Anisotropic Rabi model: which of two sectors lies lower

A doublet (σz = ±1, σ₊ = σ₋† = |↑⟩⟨↓|) couples to an untruncated oscillator a. In units of a's quantum,
H = a†a + 0.1σz + 0.4(aσ₊ + a†σ₋) + 0.6(a†σ₊ + aσ₋).
E₁ is the lowest energy among the states that H connects to |0,↓⟩ (no quanta), and E₂ the same for |0,↑⟩. Enclose E₂ − E₁.

Bounds are rounded outwards (lower ones down, upper ones up), and pivots are rounded down. Gaps come from the printed numbers.

First sector. aσ₊ annihilates |0,↓⟩, and a†σ₊ and a†σ₋ alternately generate |0,↓⟩, |1,↑⟩, |2,↓⟩, |3,↑⟩, |4,↓⟩, …. In this chain d(n) = ⟨n|H|n⟩ and β(n) = ⟨n−1|H|n⟩², counting sites from 0.
|2j,↓⟩: d(2j) = 2j − 0.1, β(2j) = 0.16(2j).
|2j+1,↑⟩: d(2j+1) = (2j+1) + 0.1 = 2j + 1.1, β(2j+1) = 0.36(2j+1).
Thus d = −0.1, 1.1, 1.9, 3.1, 3.9, 5.1, 5.9, 7.1, … and β = 0, 0.36, 0.32, 1.08, 0.64, 1.8, 0.96, 2.52, ….

Second sector. aσ₋ annihilates |0,↑⟩, and a†σ₋ and a†σ₊ alternately generate |0,↑⟩, |1,↓⟩, |2,↑⟩, |3,↓⟩, |4,↑⟩, ….
|2j,↑⟩: d(2j) = 2j + 0.1, β(2j) = 0.36(2j).
|2j+1,↓⟩: d(2j+1) = (2j+1) − 0.1 = 2j + 0.9, β(2j+1) = 0.16(2j+1).
Thus d = 0.1, 0.9, 2.1, 2.9, 4.1, 4.9, 6.1, 6.9, … and β = 0, 0.16, 0.72, 0.48, 1.44, 0.8, 2.16, 1.12, ….

In the first sector, ψ = (20, −9, 3, −1) has Σψ² = 491 and Σdψ² = −40 + 89.1 + 17.1 + 3.1 = 69.3, and the links subtract 2(180√0.36 + 27√0.32 + 3√1.08) ≥ 252.78, so ⟨H⟩ ≤ (69.3 − 252.78)/491 ≤ −0.373. For any weight q > 0, a link can lower the energy by at most qψ(n)² + (β/q)ψ(n−1)², by a completed square. So H ≥ diag R, with R(n) = d(n) − q(n) − β(n+1)/q(n+1) and q(0) = 0. In the second sector, q(2j) = 0.8(2j) and q(2j+1) = 0.8(2j+1) give
R(2j) = 2j + 0.1 − 0.8(2j) − 0.2 = 0.4j − 0.1,
R(2j+1) = 2j + 0.9 − 0.8(2j+1) − 0.45 = 0.4j − 0.35.
Beyond site 3, R(n) ≥ R(5) = 0.45 ≥ x = −0.136, so there the pivots of H − x, eliminated inwards by p(n) = d(n) − x − β(n+1)/p(n+1), are at least q(n). From q(4) = 3.2, rounding down:
p(3): 3.036 − 1.44/3.2 → 2.586
p(2): 2.236 − 0.48/2.586 → 2.05
p(1): 1.036 − 0.72/2.05 → 0.684
p(0): 0.236 − 0.16/0.684 → 0.002
All are positive, so E₂ ≥ −0.136 > −0.373 ≥ E₁.

Conversely, for E₂, ψ = (20, −12, 5, −1) has Σψ² = 570 and Σdψ² = 40 + 129.6 + 52.5 + 2.9 = 225, and the links subtract 2(240√0.16 + 60√0.72 + 5√0.48) ≥ 300.75, so ⟨H⟩ ≤ (225 − 300.75)/570 ≤ −0.132. For E₁, q(2j) = 0.8(2j) and q(2j+1) = 0.8(2j+1) give
R(2j) = 2j − 0.1 − 0.8(2j) − 0.45 = 0.4j − 0.55,
R(2j+1) = 2j + 1.1 − 0.8(2j+1) − 0.2 = 0.4j + 0.1.
Beyond site 3, R(n) ≥ R(4) = 0.25 ≥ x = −0.376, and from q(4) = 3.2:
p(3): 3.476 − 0.64/3.2 → 3.276
p(2): 2.276 − 1.08/3.276 → 1.946
p(1): 1.476 − 0.32/1.946 → 1.311
p(0): 0.276 − 0.36/1.311 → 0.001
Hence 0.237 ≤ E₂ − E₁ ≤ −0.132 + 0.376 = 0.244.

With more digits, and the two gaps' sum relative to the splitting of about 0.241:
last site kept | E₁ | E₂ | both gaps/splitting | decided | time
1 | [−0.382, −0.348] | [−0.162, −0.065] | 0.54 | yes | 7 ms
2 | [−0.3767, −0.3707] | [−0.1350, −0.1272] | 0.057 | yes | 7 ms
3 | [−0.37477, −0.37448] | [−0.1344, −0.1331] | 0.0066 | yes | 6 ms
4 | [−0.374714, −0.374688] | [−0.134044, −0.133996] | 3.1e-4 | yes | 6 ms
5 | [−0.37470683, −0.37470609] | [−0.1340370, −0.1340331] | 1.9e-5 | yes | 6 ms
So 0.2406690 ≤ E₂ − E₁ ≤ 0.2406738 from the last row, against 0.2 without the coupling. The last row's upper states have ⟨a†a⟩ ≈ 0.204 and ⟨σz⟩ ≈ −0.656, against ⟨a†a⟩ ≈ 0.336 and ⟨σz⟩ ≈ 0.507 (uncertified).

With the couplings scaled by λ:
λ | E₂ − E₁
0.25 | [0.205, 0.206]
0.5 | [0.220, 0.221]
0.75 | [0.235, 0.236]
1 | [0.240, 0.241]
1.25 | [0.230, 0.231]
1.5 | [0.205, 0.206]
2 | [0.130, 0.131]